Metropolis dynamics of an Ising chain with a three-spin coupling

Each site of an infinite chain has a spin + or −. A configuration's weight has a factor 3/2 for each triple of consecutive spins whose product is +, 2 for each pair of equal neighbours and 1/2 for each + spin. Each site flips at the rate min(1, new weight/old weight). Bound the generator's gap Δ in equilibrium.

All bounds are rounded outwards (lower ones down, upper ones up), and the certificate's g − Σa is rounded down. The percentage width comes from the printed bounds, as does the percentage after “at least”, which is rounded down.

Minus the generator is H = Σhᵢ, where hᵢ flips site i (the dot), and is a projector times the sum g of its two rates:
context | + → − | − → + | g
++·++ | 4/27 | 1 | 31/27
++·+− −+·++ | 1/3 | 1 | 4/3
++·−+ +−·++ −+·−− −−·+− | 1 | 1/3 | 4/3
++·−− −−·++ | 1 | 3/4 | 7/4
+−·+− −+·−+ | 1 | 4/27 | 31/27
+−·−+ | 1 | 1/12 | 13/12
+−·−− −−·−+ | 1 | 3/16 | 19/16
−+·+− | 3/4 | 1 | 7/4
−−·−− | 1 | 27/64 | 91/64

Path coupling gives Δ ≥ κ if a one-site difference between two copies always heals faster, by κ, than it spreads. It spreads to a neighbour at the difference of that neighbour's two flip rates. The worst contexts, one for each net rate:
context | healing rate | spreading rates at offsets −2,−1,1,2 | net
+−+−·+++− | 4/3 | 0, 23/27, 2/3, 5/12 | −65/108
+−++·+++− | 31/27 | 0, 2/3, 23/27, 5/12 | −85/108
++++·++++ | 31/27 | 5/27, 23/27, 23/27, 5/27 | −25/27
++++·+++− | 31/27 | 5/27, 23/27, 23/27, 5/12 | −125/108
−+++·+++− | 31/27 | 5/12, 23/27, 23/27, 5/12 | −25/18
So it fails.

On 2 free sites (in parentheses) between fixed ones, the slowest blocks of H are
++(++,+−,−+,−−)++ (and 1 more with this spectrum): [[8,−4,−4,0], [−27,54,0,−27], [−27,0,54,−27], [0,−9,−9,18]]/27, characteristic polynomial x(x − 2)(81x² − 240x + 94), eigenvalues 0, (40 − √754)/27, 2, (40 + √754)/27
++(++,+−,−+,−−)+− (and 1 more with this spectrum): [[13,−9,−4,0], [−27,54,0,−27], [−27,0,54,−27], [0,−9,−4,13]]/27, eigenvalues 0, 13/27, 2, 67/27
+−(++,+−,−+,−−)+− (and 1 more with this spectrum): [[21,−9,−12,0], [−12,24,0,−12], [−4,0,16,−12], [0,−1,−4,5]]/12, characteristic polynomial x(144x³ − 792x² + 1313x − 660), eigenvalues 0, 0.971, 1.63, 2.90
−+(++,+−,−+,−−)−− (and 1 more with this spectrum): [[84,−48,−36,0], [−36,84,0,−48], [−48,0,96,−48], [0,−16,−9,25]]/48, characteristic polynomial x(768x³ − 4624x² + 8376x − 4505), eigenvalues 0, 0.990, 1.88, 3.15

On 3 free sites, the slowest blocks of H are
++(+++,++−,+−+,+−−,−++,−+−,−−+,−−−)++: [[48,−16,−16,0,−16,0,0,0], [−108,252,0,−108,0,−36,0,0], [−108,0,324,−108,0,0,−108,0], [0,−36,−36,180,0,0,0,−108], [−108,0,0,0,252,−36,−108,0], [0,−108,0,0,−108,324,0,−108], [0,0,−36,0,−36,0,180,−108], [0,0,0,−81,0,−9,−81,171]]/108, eigenvalues 0, 0.409, 4/3, 1.97, 2.37, …
++(+++,++−,+−+,+−−,−++,−+−,−−+,−−−)+− (and 1 more with this spectrum): [[68,−36,−16,0,−16,0,0,0], [−108,252,0,−108,0,−36,0,0], [−108,0,324,−108,0,0,−108,0], [0,−36,−16,160,0,0,0,−108], [−108,0,0,0,297,−81,−108,0], [0,−108,0,0,−108,324,0,−108], [0,0,−36,0,−36,0,180,−108], [0,0,0,−81,0,−9,−36,126]]/108, eigenvalues 0, 0.447, 1.30, 1.94, 2.13, …

A short certificate, checked exactly, is M = 0.5{h₁,h₂} + 0.5{h₂,h₃} + {h₁,h₃} + ΣᵢΣ_P aᵢ(P) g(P) Pᵢ ≥ 0, where h = Σg(P) P, with one projector P for each context:
context | g | a₁, a₂, a₃ | g − Σa
++·++ | 31/27 | 0.2, 0.3, 0.26 | 0.388
++·+− | 4/3 | 0.44, 0.25, 0.26 | 0.383
++·−+ | 4/3 | 0.1, 1, −0.15 | 0.383
++·−− | 7/4 | 0.8, 0.55, 0.02 | 0.38
+−·++ | 4/3 | −0.15, 1, 0.1 | 0.383
+−·+− | 31/27 | −0.55, 1.75, −0.44 | 0.388
+−·−+ | 13/12 | 0.6, −0.4, 0.5 | 0.383
+−·−− | 19/16 | 0.9, −0.43, 0.33 | 0.3875
−+·++ | 4/3 | 0.25, 0.2, 0.5 | 0.383
−+·+− | 7/4 | 0.7, 0, 0.67 | 0.38
−+·−+ | 31/27 | −0.45, 1.75, −0.54 | 0.388
−+·−− | 4/3 | 1, 0.15, −0.2 | 0.383
−−·++ | 7/4 | 0.05, 0.6, 0.72 | 0.38
−−·+− | 4/3 | −0.2, 0.2, 0.95 | 0.383
−−·−+ | 19/16 | 0.35, −0.43, 0.88 | 0.3875
−−·−− | 91/64 | 0.5, 0, 0.54 | 0.381875
The anticommutators have total weight 1 at each distance up to 2, as in H², and farther terms commute and have products ≥ 0. So the translates of M add up to at most H² − 0.38H, and Δ ≥ 0.38.

The transfer matrix on ++, +−, −+, −− is [[6,4,0,0], [0,0,2,12], [4,6,0,0], [0,0,3,8]]/4. From 16x⁴ − 56x³ + 36x² − 20x + 25 = 0 its top eigenvalue is 2.780, with left vector (1, 1.050, 1.280, 4.042) and right (1, 1.280, 1.050, 1.010). Unrounded, these give P(+++) = 0.0694, P(++−) = 0.0592, P(+−+) = 0.0255, P(+−−) = 0.147, P(−++) = 0.0592, P(−+−) = 0.114, P(−−+) = 0.147, P(−−−) = 0.378, which add up to 1 before rounding.

Upper bounds. A test function Σₓe^(ikx)uₓ gives Δ ≤ f/S, its Dirichlet form over its variance, per site. Below, [w] is 1 where the string w occurs and 0 elsewhere. For u = [++] at k = 0, f sums probability × rate × |change|² over one direction of each move that contributes: +(−→+)+ 0.02553 × 1 × 4; ++(−→+)−+ 0.01416 × 1/3 × 1; ++(−→+)−− 0.03633 × 3/4 × 1; −+(−→+)−+ 0.02718 × 4/27 × 1; −+(−→+)−− 0.06972 × 1/3 × 1; +−(−→+)++ 0.01416 × 1/3 × 1; +−(−→+)+− 0.02718 × 4/27 × 1; −−(−→+)++ 0.03633 × 3/4 × 1; −−(−→+)+− 0.06972 × 1/3 × 1. S is the Fourier sum of the covariances at all distances, and both come from unrounded values. The best few distinct bounds from each length of string, with k the best multiple of π/2 or π/3 for each u:
u | mean | covariance at distance 0, 1, … | k | S | f | Δ ≤
spin | −0.397 | 0.843, 0.151, 0.0161 | 0 | 1.244 | 1.031 | 0.829
[++] | 0.129 | 0.112, 0.0529, 0.0209 | 0 | 0.2809 | 0.2206 | 0.786
[−−] | 0.526 | 0.249, 0.102, −0.00408 | 0 | 0.458 | 0.573 | 1.26
[+++] | 0.0694 | 0.0646, 0.0327, 0.0154 | 0 | 0.179 | 0.148 | 0.827
[+−−] | 0.147 | 0.126, −0.0217, −0.0217 | π/2 | 0.170 | 0.261 | 1.54
[++++] | 0.0375 | 0.0361, 0.0188, 0.00951, 0.00449 | 0 | 0.10704 | 0.094512 | 0.883
Optimizing u on 3, 4, 5, 7, 9 sites (4, 8, 16, 64, 256 parameters, 0.5 s) gives Δ ≤ 0.653, 0.628, 0.620, 0.6158, 0.6153 at k = 0.

Lower bounds. Let εₘ be the least nonzero level of m consecutive terms with the worst fixed boundary. Terms more than 2 apart commute, so their products are ≥ 0, and ‖h‖ ≤ 7/4. Squaring the block and adding its translates, as Knabe did, then gives Δ ≥ (mεₘ − 2² × 7/4)/(m − 2), which no length below makes positive. More flexibly, a semidefinite program makes Σᵢⱼhᵢhⱼ/(m − |i − j|) − γΣhᵢ/m + Y⊗1 − 1⊗Y ≥ 0 on the block, where Y acts on the excited states of m − 1 terms, within each class of strings that they connect. Over all translates Y cancels and only distant products are missing, so H² ≥ γH and Δ ≥ γ.
m | largest matrix | εₘ ≥ | that boundary | unknowns in Y | γ | seconds
3 | 8 | 0.4087 | ++…++ | 96 | 0.404 | 0.08
4 | 16 | 0.4192 | ++…++ | 448 | 0.522 | 0.2
5 | 32 | 0.4423 | ++…++ | 1920 | 0.582 | 2
6 | 64 | 0.4671 | ++…++ | 7936 | 0.6067 | 82
7 | 128 | 0.4894 | ++…++ | – | not run | 0.1
8 | 256 | 0.5073 | ++…++ | – | not run | 0.6

What mattered at m = 5. Each version of that inequality is limited by a worst block state (uncertified), whose products at distance 0, 1, … add up to about the best γ, in units of its energy. With Y = 0 it has 10.5, 25.9, 27.2, 25.9, 10.5% of its energy on successive terms, whereas Y forces equal shares.
version | % of its energy in the leading contexts | products by distance | γ
Y = 0 | ++·++: 41, ++·−+: 14, +−·++: 14, ++·−−: 8, the rest: 23 | 1.318, −1.117, 0.037, 0.021, 0.003 | 0.262
no products beyond distance 2 | ++·++: 46, ++·−+: 14, +−·++: 14, ++·−−: 5, the rest: 21 | 1.288, −0.960, 0.084 | 0.411
full | ++·++: 23, ++·−−: 12, −−·++: 12, ++·−+: 11, the rest: 42 | 1.385, −0.873, −0.009, 0.053, 0.026 | 0.582

So 0.6067 ≤ Δ ≤ 0.6153, a width of 1.4% of the upper bound. The level ε₈ ≤ 0.5074, with 6, 14, 15, 15, 15, 15, 14, 6% of its energy on successive terms, lies at least 16% below Δ: the ends put it inside the bulk gap.